Temple and Lehmann bounds for a hybrid string potential for strangeonium in the p wave

In the continuum in three dimensions, H = −2∇² + V(r), in GeV and GeV⁻¹, for two quarks of mass 0.5, with V(r) = √(1.25 + 0.04r²) + 0.05/r. Bound the lowest level E with ℓ = 1, using N-term polynomials in r times r² e^(−0.4r) or in r² times r² e^(−0.04r²) as reduced radial functions. Errors are relative to the kinetic energy.

Bounds are rounded outwards (lower ones down, upper ones up), and Temple's parameter ρ is rounded down. Errors and the gap come from the printed numbers.

Temple's bound, E ≥ ⟨H⟩ − σ²/(ρ − ⟨H⟩) with σ² = ⟨H²⟩ − ⟨H⟩², follows from (H − E)(H − ρ) ≥ 0. It needs a ρ above ⟨H⟩ and no higher than the rest of this sector's spectrum. Interval arithmetic shows V + 4/r² ≥ 4.62184 + 0.01639638/sinh²(0.065r) − 3.4458255 sech²(0.065r). That Pöschl–Teller potential, a constant plus 2[α²s(s − 1)/sinh²(αr) − α²b(b + 1) sech²(αr)] with α = 0.065, s = 1.98 and b = 19.7, adds 2[−α²(b − s − 2n)²] to that constant for n nodes. It therefore has its second level at 4.62184 + 2[−(0.065·15.72)²] ≈ 2.5337, so take ρ = 2.53. For reference, node counting gives 1.972633281 < E < 1.972633282, with a kinetic energy near 0.381. The tables give the N-term Ritz upper bound, that state's variance and Temple bound, and Lehmann's lower bound. Brackets give errors from the middle of the node count's interval.

For u = r² e^(−0.4r), Hu/u = 3.25/r − 0.32 + √(1.25 + 0.04r²). ⟨1/r⟩ = 1/5 = 0.2 and ⟨√(1.25 + 0.04r²)⟩ ≈ 1.715459, so ⟨H⟩ ≈ 2.045459. The square is 10.5625/r² − 2.08/r + 1.3524 + 0.04r² + 6.5√(1.25 + 0.04r²)/r − 0.64√(1.25 + 0.04r²), so ⟨H²⟩ ≈ 0.56333 − 0.41600 + 1.35240 + 1.87500 + 2.00393 − 1.09789 ≈ 4.28077 and σ² ≈ 0.09687. Temple subtracts 0.09687/0.4845 ≈ 0.1999.
With u normalized and ru added, the matrices of 1, H and H² are S ≈ [[1, 6.25], [6.25, 46.875]], H ≈ [[2.04546, 13.1567], [13.1567, 106.059]] and G ≈ [[4.28077, 28.3532], [28.3532, 249.442]]. From the unrounded entries, Ritz's equation is λ² − 4.79767λ + 5.61176 ≈ 0. Lehmann's bound, the best Temple bound in the span, is the root below ρ of det(G − ρH − λ(H − ρS)), here λ² − 5.96210λ + 7.59829 ≈ 0.
N | Ritz | its σ² | its Temple bound | Lehmann
1 | 2.046 (19%) | 0.0969 | 1.845 (33%) | 1.845 (33%)
2 | 2.022 (13%) | 0.1125 | 1.800 (45%) | 1.845 (33%)
3 | 1.9988 (6.9%) | 0.0488 | 1.906 (17%) | 1.948 (6.5%)
4 | 1.9772 (1.2%) | 0.0116 | 1.956 (4.4%) | 1.9651 (2.0%)
6 | 1.9745 (0.49%) | 0.00888 | 1.958 (3.8%) | 1.9695 (0.82%)
8 | 1.97274 (0.028%) | 0.0006355 | 1.9715 (0.30%) | 1.97217 (0.12%)
At N = 8 (2.4 s), the Ritz state's innermost 1% of probability carries 44% of σ², and its outermost 1% carries 41%.

For u = r² e^(−0.04r²), Hu/u = 0.05/r + 0.8 − 0.0128r² + √(1.25 + 0.04r²). ⟨1/r⟩ = 4√2/(15√π) ≈ 0.212769216, ⟨r²⟩ = 125/4 = 31.25 and ⟨√(1.25 + 0.04r²)⟩ ≈ 1.56324487, so ⟨H⟩ ≈ 1.97388333. The square is 0.0025/r² + 0.08/r + 1.89 − 0.00128r + 0.01952r² + 0.00016384r⁴ + 0.1√(1.25 + 0.04r²)/r + 1.6√(1.25 + 0.04r²) − 0.0256r²√(1.25 + 0.04r²), so ⟨H²⟩ ≈ 0.00013333 + 0.01702154 + 1.89000000 − 0.00680861 + 0.61000000 + 0.22400000 + 0.03156523 + 2.50119179 − 1.36999081 ≈ 3.8971125 and σ² ≈ 0.0008971. Temple subtracts 0.0008971/0.5561 ≈ 0.001613.
Adding r²u gives S ≈ [[1, 31.25], [31.25, 1367.19]], H ≈ [[1.97388, 61.2812], [61.2812, 2899.37]] and G ≈ [[3.89711, 119.993], [119.993, 6241.16]]. From the unrounded entries, Ritz's equation is λ² − 4.5259725λ + 5.0371112 ≈ 0. Lehmann's is λ² − 4.8563701λ + 5.6883134 ≈ 0.
N | Ritz | its σ² | its Temple bound | Lehmann
1 | 1.97389 (0.33%) | 0.000897 | 1.97227 (0.095%) | 1.97227 (0.095%)
2 | 1.973167 (0.14%) | 0.000600 | 1.97208 (0.15%) | 1.97236 (0.072%)
3 | 1.9726351 (0.00048%) | 4.19×10⁻⁶ | 1.9726275 (0.0015%) | 1.9726278 (0.0014%)
4 | 1.97263473 (0.00038%) | 4.03×10⁻⁶ | 1.9726274 (0.0015%) | 1.9726278 (0.0014%)
6 | 1.97263347 (0.000049%) | 1.36×10⁻⁶ | 1.9726310 (0.00060%) | 1.9726310 (0.00060%)
8 | 1.97263342 (0.000036%) | 1.15×10⁻⁶ | 1.9726313 (0.00052%) | 1.9726313 (0.00052%)
At N = 8 (2.1 s), the Ritz state's innermost 1% of probability carries 77% of σ², and its outermost 1% carries 3%. The node count's ρ = 2.538 would take Lehmann's bound to 1.9726314 (0.00049%).

With ρ = 2.53, the tables give at best 1.9726313 ≤ E ≤ 1.97263342, a gap of 0.00056%.